Zero-point energy of ⁹Be¹²¹Sb from local energies

The ⁴Σ⁻ state of ⁹Be¹²¹Sb, not rotating and with electron spin ignored, is modelled in cm⁻¹ on the whole line by

H = −5.809 d²/dx² + V, V = 8370y² + 1700y³ + 400y⁴, y = 1 − e⁻ˣ < 1.

Here x = 1.7(r − 2.405) for a bond length r in Å, and the reduced mass 8.387 u gives the kinetic coefficient K = 5.809. V was fitted to B3LYP/def2-TZVPP energies from 2.08 to 3.00 Å (rms error 4 cm⁻¹ about its unrounded minimum) and made to keep a single well outside that range; the rounded numbers define H.

Enclose the lowest eigenvalue E₀, and test the spectroscopic formulas for ⁹Be¹²¹Sb against it. All claims are about this model, not about experiment.

Bounds, including any figure marked "at least", are rounded outwards (lower ones down, upper ones up). Slacks and percentages come from the printed numbers.

Expanding, V = 8370(x² − 0.7969x³ + 0.3265x⁴ + …). Perturbation theory then gives levels Y₀₀ + ωₑ(v + ½) − ωₑxₑ(v + ½)², with ωₑ = 2√(5.809·8370) = 441.00490, ωₑxₑ = 4.07213 and Dunham's constant Y₀₀ = −0.09580.

A Morse curve D(y − η)² has levels (2v + 1)√(KD)(1 − η) − K(v + ½)². With D = 6592.8 and η = −0.0047, V minus that curve is about −0.14563 − 61.972y + 1777.2y² + 1700y³ + 400y⁴, which is at least −0.68 (lowest at y = 0.017). So

E₀ ≥ √(5.809·6592.8)·1.0047 − 5.809/4 − 0.68 ≥ 194.4.

For A = d/dx + W(y), H = K A†A + U with U = V − KW² + K(1 − y)dW/dy, so E₀ ≥ min U. A linear W repeats the Morse comparison. A term wy² in W would cancel the 1700y³ at w ≈ 3.86, and keeps U bounded below for |w| < √(400/5.809) = 8.30. Take

W = −0.39837 + 37.917y + 3.848y²,
U ≈ 219.338 − 0.06395y − 8.489y² + 4.88y³ + 314y⁴.

U has minima 219.280 at y = −0.120 and 219.281 at y = 0.113, so E₀ ≥ 219.28. That removes 99.6% of the Morse bound's slack. It is still 0.11 under the best upper bound below, 219.389923. In an uncertified grid solution the discarded K⟨A†A⟩ accounts for 0.00017 cm⁻¹, and the rest is the mean of U above the bound.

From above, take φ = exp(−37.55x − 37.9e⁻ˣ). Integrating by parts, 75.8⟨yⁿ⁺¹⟩ = (0.7 − n)⟨yⁿ⟩ + n⟨yⁿ⁻¹⟩, so ⟨y⟩ = 0.009235, ⟨y²⟩ = 0.01315606, ⟨y³⟩ = 1.80×10⁻⁵ and ⟨y⁴⟩ = 0.0005201. The kinetic energy is 5.809·37.55/2, and

E₀ ≤ ⟨H⟩ ≈ 109.0640 + 110.1162 + 0.0307 + 0.2081, at most 219.419.

The local energy Hφ/φ ≈ 219.45 − 66.05y + 25.89y² + 1700y³ + 400y⁴ has variance σ² = 38.424. Also V ≥ 6650(y + 0.014)² − 7, which puts E₁ above 577.8. Temple's inequality, E₀ ≥ ⟨H⟩ − σ²/(E₁ − ⟨H⟩), then lowers ⟨H⟩ by 38.424/(577.8 − 219.419) ≈ 0.1072, to E₀ ≥ 219.311.

Now multiply φ by a polynomial F(y). Any positive ψ gives Barta's bound E₀ ≥ min Hψ/ψ, which is the factorization with W = −ψ′/ψ; a linear program chooses F for it. Temple's bound uses the F of lowest energy (Ritz's). Each slack is the distance below 219.389923, relative to the anharmonic shift |E₀ − ωₑ/2| = 1.11.

degree ≤ | Barta | slack | Temple | slack | Ritz (upper) | time
0 | −13072.5 | 1200000% | 219.311 | 7.1% | 219.419 | 200 ms
2 | −6119.5 | 571000% | 219.315 | 6.7% | 219.419 | 300 ms
4 | −1816.2 | 183000% | 219.38949 | 0.039% | 219.389997 | 500 ms
6 | 179.9 | 3560% | 219.389919 | 0.00036% | 219.389924 | 700 ms
8 | 219.3873 | 0.24% | 219.389922 | 9.0×10⁻⁵% | 219.389923 | 0.97 s

Barta's certificate for degree ≤ 6 is F = 1 + 0.298y + 2.595y² + 12.96y³ + 28.725y⁴ + 22.146y⁵ + 5.9957y⁶. Its local energy dips to 180.02 at y = −2.993, 179.98 at y = −1.353, 179.91 at y = −0.337 and 179.92 at y = 0.054, while φ has an rms width of 0.11 in y. Sturm's theorem shows that neither F nor (H − 179.9)(Fφ)/φ has a root with y ≤ 1.

Barta's bound passes Temple's for φ alone at degree 8. For ⁹Be¹²¹Sb the best enclosure is 219.389922 ≤ E₀ ≤ 219.389923 cm⁻¹. Hence ωₑ/2 = 220.50 is too high by at least 1.1, ωₑ/2 − ωₑxₑ/4 = 219.4844 is too high by at least 0.094 and ωₑ/2 − ωₑxₑ/4 + Y₀₀ = 219.38862 is too low by at least 0.0013.

Gaps and ratios use the printed bounds unless stated. Intermediate decimals and uncertified values are each rounded from full precision. The final lower bound is the table's at degree 8, and the worked certificates are lower rungs.